How much frustration a ferromagnet on a modulated dice lattice survives, J = (−1, J₂, −0.25, −1)

Spins 1/2 sit on an infinite dice lattice with a periodic pattern of couplings. Its 2D cell has twelve sites (A1 to A3, B, C1 to C6, D1, D2), and C1(1,−1) is C1 shifted by (1,−1) cells. Each cell's 24 bonds form four symmetry classes:
class 1, J₁ = −1: A1–C3, A1–C4, A2–C2, A2–C6, A3–C1(1,−1), A3–C5 (making three-site paths)
class 2, J₂ > 0: A1–C1, A1–C5, A2–C3(1,0), A2–C4, A3–C2(0,−1), A3–C6 (making three-site paths)
class 3, J₃ = −0.25: B–C1, B–C2, B–C3(0,1), B–C4, B–C5(0,1), B–C6(−1,1) (making six-arm stars)
class 4, J₄ = −1: A1–D1, A1–D2(−1,0), A2–D1, A2–D2, A3–D1, A3–D2(0,−1) (making a connected net)
H = Σ J Sᵢ·Sⱼ counts each bond once, with ħ = 1. Bound J₂*, the largest J₂ at which the fully polarized state is a ground state.

Bounds are rounded outwards (lower ones down, upper ones up), and a tiny safety margin can shift even round values. Gaps and percentages come from the printed bounds.

Let p₁, p₂, p₃, p₄ average the singlet projector Π = 1/4 − S·S by class. A cell's energy exceeds the polarized state's by 6p₁ − 6J₂p₂ + 1.5 p₃ + 6p₄. Three spins obey aΠ₁₂ + bΠ₂₃ ≥ Π₁₃/(1/a + 1/b) for a, b > 0, like conductances in series. The path A1–D2(−1,0)–A3(−1,1)–C1 spans a class-2 bond. Sharing each ferromagnetic coupling among that path's symmetry copies gives 1 to its one class-1 bond and 1/2 to each of its two class-4 bonds. So J₂* ≥ 1/(1 + 2 × 2) = 1/5.

To test a magnon, tilt the spins by small angles proportional to u = 0, 10, −1, 3, 0, 12, −3, −3, 0, 12, 3, 3 on A1, A2, A3, B, C1, C2, C3, C4, C5, C6, D1, D2 in every cell. A bond's Π is then proportional to (Δu)², and by class Σ(Δu)² is 2 × 1² + 2 × 2² + 2 × 3² = 28, 4 × 13² = 676, 2 × 3² + 2 × 6² + 2 × 9² = 252 and 2 × 3² + 2 × 4² + 2 × 7² = 148. So J₂* ≤ (28 + 0.25 × 252 + 148)/676 = 239/676 < 0.354.

Each of these optimized states lies below the polarized one for J₂ over its entry, by interval arithmetic.
state | J₂* ≤
one magnon, with Bloch phases (120°, −120°) per cell | 0.344
twelve unentangled spins, repeated by (1,0) (0,1), with p₂ = 0.09 | 0.373
one 12-site cluster, repeated by (1,0) (0,1), with p₂ = 0.16 | 0.374
one 12-site cluster joined by three 4-site gates, repeated by (1,0) (0,1), with p₂ = 0.18 | 0.368
A search for compact bound states of two, three or four magnons found none that beats one magnon.

Spread the coefficients of 6p₁ − 6J₂p₂ + 1.5 p₃ + 6p₄ over a cluster to make an operator W, perhaps with added terms whose weights cancel over equivalent places. If W ≥ 0, then summing its symmetry copies shows that no state lies below the polarized one, so J₂* ≥ J₂. Here are six of 50 clusters tried with tuned weights, each the best trade-off of bound and simplicity in its size range, except V, picked as a weaker contrast:
I, C1 with its three neighbours and three further sites: C1, B, A1, A3(−1,1), C6(−1,1), C4, D2(−1,0)
II, a square with five of its ten neighbours: A1, C1, B, C4, D2(−1,0), A3(−1,1), C6(−1,1), D1, A2
III, a square with seven of its ten neighbours: A1, C4, A2, D1, C1, B, C2, C5, A3, C6, C3
IV, a hexagon with seven of its 13 neighbours: A1, C1, B, C2, A2, D1, C4, C5, A3, C6, D2, A3(0,1), C5(0,1)
V, a hexagon with four of its 13 neighbours and three further sites: A1, C4, A2, C6, A3, C5, D1, B, B(0,−1), B(1,−1), C4(0,−1), C5(1,0), C6(−1,1)
VI, a hexagon with eight of its 13 neighbours: A1, C1, B, C2, A2, D1, C4, C5, A3, C6, D2, A3(0,1), C5(0,1), C3
The table has the best J₂ at which a search by Newton's method certified each, to 0.001, with the number of free weights in brackets.
cluster | sites | equal weights | tuned weights | added pair terms | added four-site terms | gap relative to 0.344 | seconds
I | 7 | 0.100 | 0.262 (5) | 0.269 (7) | 0.273 (10) | 21% | 0.3
II | 9 | 0.143 | 0.267 (8) | 0.285 (16) | 0.285 (61) | 17% | 3
III | 11 | 0.181 | 0.309 (11) | 0.329 (29) | not run | 4.4% | 4
IV | 13 | 0.178 | 0.314 (15) | 0.334 (38) | not run | 2.9% | 23
V | 13 | 0.249 | 0.249 (1) | 0.334 (2) | not run | 2.9% | 9
VI | 14 | 0.176 | 0.314 (16) | 0.335 (48) | not run | 2.6% | 32

At J₂ = 0.3, number the sites of III from 1 to 11 and share out these weights evenly:
Π, class 1, total 6: 2.21 over 1–2; 0.04 over 1–11; 0.62 over 3–7; 1.55 over 3–10; 1.58 over 8–9
Π, class 2, total −1.8: −0.24 over 1–5; −0.44 over 1–8; −0.68 over 2–3; −0.44 over 9–10
Π, class 3, total 1.5: 0.6 over 2–6; 0.51 over 5–6; 0.39 over 6–7
Π, class 4, total 6: 2.04 over 1–4; 2.05 over 3–4; 1.91 over 4–9
Interval Cholesky factorization proves W ≥ 0.010 outside the polarized multiplet, where it vanishes, so J₂* ≥ 0.3. The table's 0.309 comes from a separate certificate at that J₂, with the weights tuned to seven decimals.

The best lower bound is the table's entry for VI with added pair terms, whose certificate isn't printed. So 0.335 ≤ J₂* ≤ 0.344. Cluster VI closes 94% of the distance from 0.2 to 0.344. No state tried beats the single magnon's 0.344, but the bounds leave room for one.